Bounds on the magnetization of the ionic Hubbard model on a chain with triangles, four-rings and five sites per cell at n = 1

Spin-½ electrons move on an infinite one-dimensional lattice with sites A, B, C, D and E in each cell. Each cell's bonds, with the far end's cell offset in brackets, are of four types:
  α: A–B, D–E(1)
  β: A–C, C–D
  γ: A–D
  δ: C–A(1), D–C(1)
Coordination numbers are 4 for A, C and D, and 1 for B and E.

  H = −Σ_bonds t T_ij + Σ_sites [U d_i + ε n_i],

with T_ij = Σ_σ (c†_iσ c_jσ + h.c.), n_i = n_i↑ + n_i↓ and d_i = n_i↑ n_i↓. Here t = 1 and U = 2; ε = 0.5 on A and D; ε = −0.5 on B, C and E. There is n = 1 electron per site. Let m be twice the total Sᶻ per site, and e(m) the lowest energy per site at that m. How large can m be in a ground state, with and without a field term −b m?

Bounds are rounded outwards (lower ones down, upper ones up), and the lines' intercepts down; a tiny safety margin can shift even round values. Percentages come from the printed numbers, and the percentage of saturation is rounded up.

Lower bounds come from Anderson's argument. In a symmetry-averaged state equivalent terms have equal means, so one cell of H − μ Σ n_i − 2bSᶻ has the same mean as any cluster operator h with the same total coefficient for each type of term. That mean is at least the lowest level of h over all particle numbers, or the sum of these if several clusters share h. The equivalent sites are A ~ D and B ~ E. The coefficients are optimized on the sites A0 B0 C0 D0 (I) and A0 C0 D0 A1 (II), and then on A0 C0 D0 A1 B1 C1 D1, there with T_ij and S_i·S_j allowed on further pairs (S_i the spin at i), in 4 s a point. Sites are named by position, so B1 is site B of cell 1. Upper bounds are from matrix-product states of bond dimension up to 56. The gap between the two is given relative to the energy 0.959 that the lowest trial state gains over uncorrelated sites, filled at random so as to minimize just the on-site terms. These have energy −0.100.

At m = 1/5, with sites numbered from 1 as listed, the coefficients on four sites, at μ = 0.84 and b = 0.36, round to
  h on I = −2 T_12 − 0.42 T_13 − 0.1 T_34 − 0.89 T_14 + 2.03 d_1 + 0.16 d_4 + 4 d_2 − 0.34 n_1 − 0.12 n_4 − 2.68 n_2 − 0.1 n_3 − 1.65 Sᶻ_1 + 0.28 Sᶻ_4 − 1.44 Sᶻ_2 − 0.1 Sᶻ_3.
  h on II = −1.48(T_12 + T_23)/2 − 0.11 T_13 − 2 T_24 + 0.05(d_1 + d_3)/2 + 1.76 d_4 + 2 d_2 − 0.21(n_1 + n_3)/2 − 0.01 n_4 − 1.24 n_2 + 0.06(Sᶻ_1 + Sᶻ_3)/2 − 0.13 Sᶻ_4 − 0.62 Sᶻ_2.
With 0, 1, 2, … electrons the lowest levels are about 0.00, −4.63, −6.33, −6.757, −6.758, −6.757, −6.63, −4.70, −0.29 on I; 0.00, −3.20, −5.20, −5.273, −5.276, −5.266, −5.22, −2.71, 0.89 on II. The proved minima give e ≥ [−6.7585 − 5.2765 + 0.84 × 5 + 0.36]/5 = −1.495. A separate certificate, not shown, has less rounded coefficients, and its own minima over all particle numbers give −1.494.

At m = 13/15, the coefficients on four sites, at μ = 0.76 and b = 2.42, round to
  h on I = −2 T_12 − 0.04 d_1 + 4 d_2 + 0.07 n_1 − 2.52 n_2 − 1.22 Sᶻ_1 − 9.68 Sᶻ_2.
  h on II = −2(T_12 + T_23)/2 − T_13 − 2 T_24 + 2.4(d_1 + d_3)/2 + 1.64 d_4 + 2 d_2 − 0.03(n_1 + n_3)/2 − 0.56 n_4 − 1.26 n_2 − 4.86(Sᶻ_1 + Sᶻ_3)/2 − 3.6 Sᶻ_4 − 4.84 Sᶻ_2.
The levels are about 0.00, −7.903, −7.903, −7.903, −7.903, −7.903, −7.900, −7.894, −0.94 on I; 0.00, −5.54, −7.82, −8.496, −8.500, −8.37, −6.37, −2.97, 2.34 on II. The proved minima give e ≥ [−7.9033 − 8.5001 + 0.76 × 5 + 2.42 × 13/3]/5 ≥ −0.424. A separate certificate with less rounded coefficients gives −0.423.

The table's other lower bounds, including all those on 7 sites, come from separate certificates that are not shown. Unless stated otherwise, what follows uses the better lower bound in each row. Full polarization is m = 1. Each certificate holds at every m, as a line of slope b below e(m).
m | lower bound, 4 sites | lower bound, 7 sites | upper bound | gap | the better bound's line
0 | −1.522 | −1.155 | −1.051 | 11% | −1.155
1/5 | −1.494 | −1.146 | −1.059 | 9.1% | −1.173 + 0.131m
2/5 | −1.358 | −1.083 | −0.959 | 13% | −1.289 + 0.515m
3/5 | −1.034 | −0.895 | −0.802 | 9.7% | −1.796 + 1.501m
4/5 | −0.584 | −0.564 | −0.516 | 5.0% | −2.418 + 2.317m
13/15 | −0.423 | −0.409 | −0.383 | 2.7% | −2.418 + 2.317m
The fully polarized state is a single product state, with e(1) = −0.1 exactly.

Without a field, no line may lie above a trial energy at the ground state's m. Here the state with m = 1/5 reaches −1.059, so m ≤ (−1.059 + 1.289)/0.515 ≤ 0.45. That is 45% of saturation at most. By convexity and spin reversal e(0) is the minimum, so full polarization costs at least −0.100 + 1.059 = 0.959 and at most −0.100 + 1.155 = 1.055 per site. To beat the state with m = 13/15, saturation needs b ≥ (−0.100 + 0.383)/(2/15) ≥ 2.122.

In a field, m minimizes e − bm. A line a + sm and a trial value Φ of e − bm then require a + (s − b)m ≤ Φ.
  At b = 0.5 the state with m = 1/5 reaches −1.159, so m ≤ (−1.159 + 1.796)/(1.501 − 0.5) ≤ 0.64.
  At b = 0.9 the state with m = 3/5 reaches −1.342, so m ≥ (−1.342 + 1.173)/(0.131 − 0.9) ≥ 0.21 and m ≤ (−1.342 + 1.796)/(1.501 − 0.9) ≤ 0.76.
  At b = 1.4 the state with m = 3/5 reaches −1.642, so m ≥ (−1.642 + 1.289)/(0.515 − 1.4) ≥ 0.39 and m ≤ (−1.642 + 2.418)/(2.317 − 1.4) ≤ 0.85.
  At b = 1.9 the state with m = 4/5 reaches −2.036, so m ≥ (−2.036 + 1.796)/(1.501 − 1.9) ≥ 0.60 and m ≤ (−2.036 + 2.418)/(2.317 − 1.9) ≤ 0.92.

Convexity also brackets the field that holds a given m between chords (lower limits under 0.01 are left out):
  m = 1/5: b ≤ (−0.802 + 1.146)/0.4 ≤ 0.86
  m = 2/5: b ≤ (−0.802 + 1.083)/0.2 ≤ 1.41
  m = 3/5: b ≥ (−0.895 + 1.059)/0.4 ≥ 0.41 and b ≤ (−0.516 + 0.895)/0.2 ≤ 1.90
  m = 4/5: b ≥ (−0.564 + 0.802)/0.2 ≥ 1.19 and b ≤ (−0.100 + 0.564)/0.2 ≤ 2.32
  m = 13/15: b ≥ (−0.409 + 0.516)/(1/15) ≥ 1.60 and b ≤ (−0.100 + 0.409)/(2/15) ≤ 2.32